Certified correlations of the spin-3/2 Heisenberg chain with biquadratic and bicubic exchange

Each site n ∈ ℤ has a spin Sₙ of length 3/2 (ħ = 1), and

H = Σₙ [Sₙ·Sₙ₊₁ − 0.5 (Sₙ·Sₙ₊₁)² + 0.02 (Sₙ·Sₙ₊₁)³].

Bound the mean of O = (Sₙ·Sₙ₊₁)², averaged over n, in every ground state, and then other correlations.

Bounds are rounded outwards (lower ones down, upper ones up). Widths come from the printed bounds.

The spectrum of O runs from 0.5625 to 14.0625. A matrix-product state of bond dimension χ = 48 has energy at most U = −8.0611 per site. A ground state of H is a trial state for H + tΣₙO, so if that operator's energy is at least L(t), then t⟨O⟩ ≥ L(t) − U.

For t = 0.5, that operator is the sum of the translates of

K = 0.5 S₁·S₂ + 0.5 S₂·S₃ + 0.01 (S₁·S₂)³ + 0.01 (S₂·S₃)³.

The lowest sectors of K begin at −1641/640 ≈ −2.564 for total spin ½, −3.665 for 3/2 and −1.978 for 5/2. So ⟨O⟩ ≥ (−3.665 + 8.0611)/0.5 ≥ 8.792.

For t = −2, take

K = 0.5 S₁·S₂ + 0.5 S₂·S₃ − 1.25 (S₁·S₂)² − 1.25 (S₂·S₃)² + 0.01 (S₁·S₂)³ + 0.01 (S₂·S₃)³.

The lowest sectors of K begin at −10941/640 ≈ −17.095 for total spin ½, −29.367 for 3/2 and −17.273 for 5/2. So ⟨O⟩ ≤ (−29.367 + 8.0611)/(−2) ≤ 10.653.

Averaged over translations, any state's density matrix on S₁…S₅ has equal marginals on its first and last four spins. Minimizing the energy over all such matrices, at round values of t picked with hindsight from the optimization below, gives:

t | L(t) | ⟨O⟩
−50 | −507.177 | ≤ 9.983
−20 | −207.702 | ≤ 9.983
−10 | −107.888 | ≤ 9.983
0.2 | −6.3858 | ≥ 8.376
0.5 | −3.522 | ≥ 9.078
1 | −0.060 | ≥ 8.001

With t optimized for each side, and shown rounded, the interval closes as follows. Each row rests on separate certificates, which are not printed. At infinite t, H drops out, which leaves a bound on O alone, such as an end of its spectrum. Widths are fractions of the operator's spectral range.

cluster | L(0) | best t (lower, upper) | ⟨O⟩ | width | time
S₁S₂ | −11.836 | 0.7521, −∞ | 9.043 to 14.0625 | 37% | 0.05 s
S₁S₂S₃ | −8.710 | 0.782, −∞ | 9.124 to 10.404 | 9.5% | 0.1 s
S₁…S₄ | −8.710 | 0.7894, −∞ | 9.127 to 10.404 | 9.5% | 0.2 s
S₁…S₅ | −8.325 | 0.704, −19 | 9.140 to 9.983 | 6.2% | 0.4 s

Without any U, S₁…S₅ allows 1.897 to 9.983; with U = −6.347 (χ = 1), 6.979 to 9.983; with U = −7.519 (χ = 2), 8.444 to 9.983; with U = −7.937 (χ = 4), 8.973 to 9.983.

The same method bounds other means. The last two columns, from the density matrix that gives L(0) and from the trial state, are uncertified.

operator | spectral range | proved on S₁…S₅ | width | at L(0) | trial state
Sₙ·Sₙ₊₁ | 6 | −2.899 to −2.427 | 7.9% | −2.806 | −2.739
(Sₙ·Sₙ₊₁)² | 13.5 | 9.140 to 9.983 | 6.2% | 9.738 | 9.403
(Sₙ·Sₙ₊₁)³ | 64.125 | −32.735 to −30.042 | 4.2% | −32.523 | −31.029
Sₙ·Sₙ₊₂ | 6 | 1.138 to 2.216 | 18% | 1.902 | 1.799
Sₙ·Sₙ₊₃ | 6 | −2.540 to −1.087 | 24% | −1.943 | −1.607

These averages over n have consequences. The spins Sₙ and Sₙ₊₁ are entangled for at least some n, as −2.427 < −2.25, the limit for separable states.